Two-mode Dicke model of 2 + 4 qubits with a diamagnetic term

Qubits with Pauli matrices X, Y, Z form groups of N = 2 and 4, and Σₛ sums over group s. They couple to two untruncated modes through q = a + a†, q′ = b + b† and yₛ = ΣₛXᵢ/√Nₛ. In units of a's quantum,
H = a†a + b†b + 0.25Σ₁Zᵢ + Σ₂Zᵢ + 0.25q² + 0.2qy₁ + 0.6qy₂ + 0.2q′y₂.
Enclose the ground energy E over all spin sectors, and ⟨q²⟩.

Bounds and percentage ranges are rounded outwards (lower ends down, upper ends up), and product states' energies are rounded up. Gaps and percentage errors come from the printed numbers.

With |A|² = A†A, a†a = |a − a†|²/4 + q²/4 − 1/2, so the commuting coordinates x = (q, q′, y₁, y₂) have the potential xᵀKx/4, with K = [2, 0, 0.4, 1.2; 0, 1, 0, 0.4; 0.4, 0, 0, 0; 1.2, 0.4, 0, 0]. The qubits' splittings are Δ = 0.5, 2. If each group were an oscillator (Holstein–Primakoff), the squared frequencies would be the eigenvalues of diag(1, 1, 0.5, 2)(K + diag(0, 0, 0.5, 2)), so z⁴ − 7.25z³ + 12.47z² − 6.78z + 0.8256 = 0 and z ≈ 0.170, 0.741, 1.31, 5.03. The unrounded roots estimate E as (Σ√z − 4.5)/2 − 4.5 ≈ −4.4206. A product state with ⟨X⟩ = 0, 0, and each mode in its best Gaussian state, gives E ≤ −4.2928. Ritz's method on 7440 permutation-symmetric states about it gives E ≤ −4.4146, a gain of C ≈ 0.122.

From below, subtract |A|²/4 for one operator A on each mode and each qubit, as if the ground state were a Gaussian in x.
For a: A = (a − a†) + 1.304q − 0.046q′ + 0.241y₁ + 0.378y₂. Its commutator leaves (1.304 − 1)/2 = 0.152.
For b: A = (b − b†) − 0.046q + 0.978q′ + 0.015y₁ + 0.145y₂. Its commutator leaves (0.978 − 1)/2 = −0.011.
For a qubit of group 1: A = −icY + 0.735(X − y₁/√2) + (0.166q + 0.01q′ + 0.691y₁ − 0.027y₂)/√2. Its own X has the weight 0.735 + (0.691 − 0.735)/2 = 0.713, so c = 0.5/0.713 ≈ 0.70126 makes the commutator supply 0.25Z. In the sum over the group, Σ(X − y/√N)² = N − y² and its cross terms cancel, so the group costs 2(c² + 0.735²)/4 ≤ 0.516.
For a qubit of group 2: A = −icY + 1.445(X − y₂/√4) + (0.518q + 0.199q′ − 0.054y₁ + 1.386y₂)/√4. Its own X has the weight 1.445 + (1.386 − 1.445)/4 = 1.43025, so c = 2/1.43025 ≈ 1.39836, and the cost is 4(c² + 1.445²)/4 ≤ 4.0435.
Let W's rows be the linear forms in x that end each A. What is left of K is
K + diag(0, 0, 0.735², 1.445²) − WᵀW = [0.001588, 0.00023, −0.000308, 0.000292; 0.00023, 0.001699, 0.000252, 0.000034; −0.000308, 0.000252, 0.001522, 0.000228; 0.000292, 0.000034, 0.000228, 0.002391].
That is positive semidefinite, with the nonzero pivots 0.0016, 0.0017, 0.0014, 0.0023, so E ≥ 0.152 − 0.011 − 0.516 − 4.0435 = −4.4185.

With more digits, and with parts of W left out:
restriction | lower bound | gap/C | time
no x in the modes' A (adiabatic) | −5.501 | 8.9 | 10 ms
W diagonal | −5.379 | 7.9 | 10 ms
no q or q′ in the qubits' A | −4.563 | 1.2 | 20 ms
no y in the modes' A | −4.528 | 0.93 | 20 ms
no restriction | −4.4166 | 0.016 | 20 ms
The oscillator estimate is too low by 3.2% to 5.0% of C.

Re-optimized squares give H + 0.05q² ≥ −4.3725 and H − 0.05q² ≥ −4.4649. Subtracting E ≤ −4.4146 and dividing shows 0.842 ≤ ⟨q²⟩ ≤ 1.006 in the ground state, where a's vacuum has 1.

With one thing changed, and C taken afresh in each row:
change | product state's ⟨X⟩ | its energy | oscillator estimate | E | gap/C
mode–qubit couplings × 0.25 | 0, 0 | −4.2928932 | −4.2993776 | [−4.2993710, −4.2993676] | 5.3e-4
× 0.5 | 0, 0 | −4.292893 | −4.319709 | [−4.319582, −4.319525] | 0.0021
× 0.75 | 0, 0 | −4.29289 | −4.35714 | [−4.35632, −4.35594] | 0.0060
× 1.5 | 0.761, 0.588 | −4.431 | unstable | [−4.753, −4.691] | 0.24
× 2 | 0.949, 0.882 | −5.854 | unstable | [−6.116, −5.918] | 3.1
each N × 4 | 0, 0 | −17.79289 | −17.92060 | [−17.91951, −17.91891] | 0.0048
each N × 20 | 0, 0 | −89.79289 | −89.92060 | [−89.92039, −89.92025] | 0.0011